Bounds from closed walks for the mass-imbalanced Hubbard model on a chain with four-rings and five sites per cell at n = 1

Spin-½ electrons move on an infinite one-dimensional lattice with sites A, B, C, D and E in each cell. Each cell's bonds, with the far end's cell offset in brackets, are of four types:
  α: A–B, A–C
  β: B–D, B–E, C–D, C–E
  γ: A–A(1)
  δ: B–C(1)
Coordination numbers are 4 for A, B and C, and 2 for D and E.

  H = Σ_bonds [−t↑ T↑_ij − t↓ T↓_ij] + Σ_sites U d_i,

with T↑_ij = c†_i↑ c_j↑ + h.c., T↓_ij = c†_i↓ c_j↓ + h.c., n_i = n_i↑ + n_i↓ and d_i = n_i↑ n_i↓. Here t↑ = 1, t↓ = 0.4 and U = 6. There is n = 1 electron per site, with any magnetization, and e is the ground-state energy per site. What do closed walks prove about e and ⟨d⟩?

Bounds are rounded outwards (lower ones down, upper ones up). Gaps come from the printed bounds, as does the percentage after “at least”, which is rounded down.

The Langer–Mattis bound. The lattice is bipartite, so averaging over particle–hole conjugation makes every ⟨n_iσ⟩ = ½. Then b_iσ = (2n_i,−σ − 1)c_iσ has {b, b†} = 1 and ⟨{c, b†}⟩ = 0, so c and b obey Pauli's principle as two orbitals would. Since d = (c†b + b†c)/4 + n_σ/2, H is quadratic in them apart from U/4 per site, and a level ε of the spin-up hopping matrix gives the block [[ε, 15/14], [15/14, 0]] for spin up and 0.4 times that for spin down, with U shared in the ratio of the hoppings. Filling the negative levels gives
  e ≥ 1.5 − avg √(0.49ε² + 2.25),
where avg is the mean over that matrix's spectrum. The Fermi sea of the mean hopping in a staggered magnetic field ±Δ has ⟨d_i⟩ = ¼ − m_i², m_i being its staggered shift of ⟨n_i↑⟩. With |U|m² ≥ 2Δm − Δ²/|U|,
  e ≤ 1.5 + Δ²/6 − avg √(0.49ε² + Δ²).

At wave number k the levels solve ε⁵ + (2 cos k)ε⁴ − 7ε³ − (4 cos k)ε² + (4 + 4 cos 2k)ε = 0. Let w count the walks of j steps to each site. Then Σw², averaged over the start, is M_2j = avg ε^2j.
  From A, by j:
    1: 1 on A(−1), B, C, A(1). Σw² = 4.
    2: 4 on A; 2 on B(−1), D, E, C(1); 1 on A(−2), C(−1), B(1), A(2). Σw² = 36.
    3: 10 on B, C; 8 on A(−1), A(1); 3 on D(−1), E(−1), D(1), E(1); 2 on B(−2), C(2); 1 on A(−3), C(−2), B(2), A(3). Σw² = 376.
    4: 36 on A; 24 on B(−1), C(1); 20 on D, E; 16 on C(−1), B(1); 12 on A(−2), A(2); 3 on D(−2), E(−2), D(2), E(2); 2 on B(−3), C(3); 1 on A(−4), C(−3), B(3), A(4). Σw² = 4096.
    5: 100 on B, C; 88 on A(−1), A(1); 40 on 4 sites; 34 on B(−2), C(2); 20 on C(−2), B(2); 16 on A(−3), A(3); 3 on 4 sites; 2 on B(−4), C(4); 1 on 4 sites. Σw² = 45560.
  From B (and likewise C), by j:
    1: 1 on A, D, E, C(1). Σw² = 4.
    2: 4 on B; 3 on C; 2 on A(1); 1 on A(−1), D(1), E(1). Σw² = 32.
    3: 10 on A; 8 on C(1); 7 on D, E; 4 on B(−1), B(1); 2 on A(2); 1 on A(−2), C(−1). Σw² = 300.
    4: 32 on B; 28 on C; 24 on A(1); 16 on A(−1); 12 on D(1), E(1); 6 on C(2); 5 on D(−1), E(−1); 2 on B(−2), B(2), A(3); 1 on A(−3), C(−2). Σw² = 3028.
    5: 100 on A; 80 on C(1); 60 on D, E; 54 on B(−1), B(1); 34 on A(2); 28 on C(−1); 20 on A(−2); 8 on D(2), E(2); 4 on C(3); 3 on D(−2), E(−2); 2 on B(−3), B(3), A(4); 1 on A(−4), C(−3). Σw² = 31948.
  From D (and likewise E), by j:
    1: 1 on B, C. Σw² = 2.
    2: 2 on A, D, E; 1 on B(−1), C(1). Σw² = 14.
    3: 7 on B, C; 3 on A(−1), A(1); 1 on D(−1), E(−1), D(1), E(1). Σw² = 120.
    4: 20 on A; 14 on D, E; 12 on B(−1), C(1); 5 on C(−1), B(1); 3 on A(−2), A(2). Σw² = 1148.
    5: 60 on B, C; 40 on A(−1), A(1); 17 on D(−1), E(−1), D(1), E(1); 8 on B(−2), C(2); 3 on A(−3), C(−2), B(2), A(3). Σw² = 11720.
    6: 200 on A; 134 on B(−1), C(1); 120 on D, E; 82 on C(−1), B(1); 54 on A(−2), A(2); 11 on D(−2), E(−2), D(2), E(2); 6 on B(−3), C(3); 3 on A(−4), C(−3), B(3), A(4). Σw² = 124584.
Carried on to j = 6, this gives M_2 = (4 + 2 × 4 + 2 × 2)/5 = 3.2, M_4 = (36 + 2 × 32 + 2 × 14)/5 = 25.6, M_6 = (376 + 2 × 300 + 2 × 120)/5 = 243.2, M_8 = (4096 + 2 × 3028 + 2 × 1148)/5 = 2489.6, M_10 = 26579.2 and M_12 = 291366.4.

In x = ε², the square root has negative even derivatives and positive odd ones. So Gauss's quadrature overestimates its mean, and Radau's, with an extra node at x = 0, underestimates it.
  One Gauss node, at M_2: e ≥ 1.5 − √(0.49 × 3.2 + 2.25) ≥ −0.4540.
  One Radau node, at M_4/M_2 = 8 with weight M_2²/M_4 = 0.4, and Δ = 2.8: 1.5 + 98/75 − (0.6) × 2.8 − (0.4)√(0.49 × 8 + 7.84) gives e ≤ −0.2450.
More nodes are zeros of the orthogonal polynomials P_(j+1) = εP_j − a_j P_(j−1), with a_j = 3.2, 4.8, 2.5, 11/3, 365/132, 48703/16060. Each sum is of weight × square root, and its bound is certified from unrounded values.
  Gauss, to M_6: 2x² − 21x + 16 = 0 at 0.82705 and 9.67295; 0.73175 × 1.62950 + 0.26825 × 2.64381 ≈ 1.90159, so e ≥ −0.4016.
  Radau, to M_8, Δ = 2.8: 6x² − 85x + 224 = 0 at 3.50000 and 10.66667; 0.47143 × 2.80000 + 0.34020 × 3.09112 + 0.18837 × 3.61478 ≈ 3.05252, so e ≤ −0.2458.
  Gauss, to M_10: 264x³ − 4470x² + 17521x − 5840 = 0 at 0.36692, 5.39983 and 11.16507; 0.60504 × 1.55878 + 0.24834 × 2.21267 + 0.14662 × 2.77865 ≈ 1.90002, so e ≥ −0.4001.
  Radau, to M_12, Δ = 2.8: 365x³ − 7287x² + 39905x − 49398 = 0 at 1.74575, 6.77349 and 11.44514; 0.39437 × 2.80000 + 0.29223 × 2.94880 + 0.19202 × 3.34051 + 0.12138 × 3.66717 ≈ 3.05253, so e ≤ −0.2458.
Walks of 16, 24 or 32 steps give −0.4000 ≤ e ≤ −0.2458, in <0.1 s. By Radau's rule the lower formula is at most −0.3999.

Anderson's bound instead spreads one cell of H − μN over equivalent terms of an operator h on the sites A0 B0 D0 E0 A1 C1, numbered from 1, and takes its lowest level over all particle numbers. Sites are named by position, so B1 is site B of cell 1. The best weights, at μ = 3, round to
  h = −0.65 T↓_12 − 0.15 T↓_56 − 1.6(T↓_23 + T↓_24)/2 − 0.4 T↓_15 − 0.4 T↓_26 − 1.63 T↑_12 − 0.37 T↑_56 − 4(T↑_23 + T↑_24)/2 − T↑_15 − T↑_26 + 3.64 d_1 + 2.36 d_5 + 12.08 d_2 − 0.08 d_6 + 12(d_3 + d_4)/2 − 1.82 n_1 − 1.18 n_5 − 6.04 n_2 + 0.04 n_6 − 6(n_3 + n_4)/2.
With 0, 1, 2, … electrons the lowest levels are about 0.00, −8.15, −11.43, −14.03, −16.24, −17.231, −17.230, −17.231, −16.24, −14.03, −11.43, −8.15, 0.00. The proved minimum gives e ≥ [−17.2310 + 3 × 5]/5 = −0.4462. A separate certificate, not shown, has less rounded coefficients, and its own minimum over all particle numbers gives −0.4461.
Below, U varies, and the best bounds' gap is relative to |upper bound|. Where it is lower, the upper bound is from a state with the down spins frozen on one sublattice.
U | Langer–Mattis | cluster | upper bound | gap
1.5 | −0.7179 | −0.9197 | −0.6247 | 15%
3 | −0.5744 | −0.7033 | −0.4274 | 34%
6 | −0.4000 | −0.4461 | −0.2458 | 63%
12 | −0.2384 | −0.2432 | −0.1285 | 86%
24 | −0.1274 | −0.1246 | −0.0657 | 90%
The cluster is better at U = 24. At large U the two formulas tend to −3.136/|U| and −1.568/|U|.

At U = 6, a matrix-product state of bond dimension 100 improves the upper bound to −0.2974, so at least 33% of the gap between the two 32-step bounds lies on the upper side. Thus −0.4000 ≤ e ≤ −0.2974. The lower bound comes from walks of 32 steps, by a separate certificate that is not shown. Since e is concave in U with slope ⟨d⟩, the chord to U = 12 gives ⟨d⟩ ≥ (−0.2384 + 0.2974)/6 ≥ 0.009, and that to U = 3 gives ⟨d⟩ ≤ (−0.2974 + 0.5744)/3 ≤ 0.093. Uncertified, the lower formula's slope is 0.042, and the best trial state has 0.039.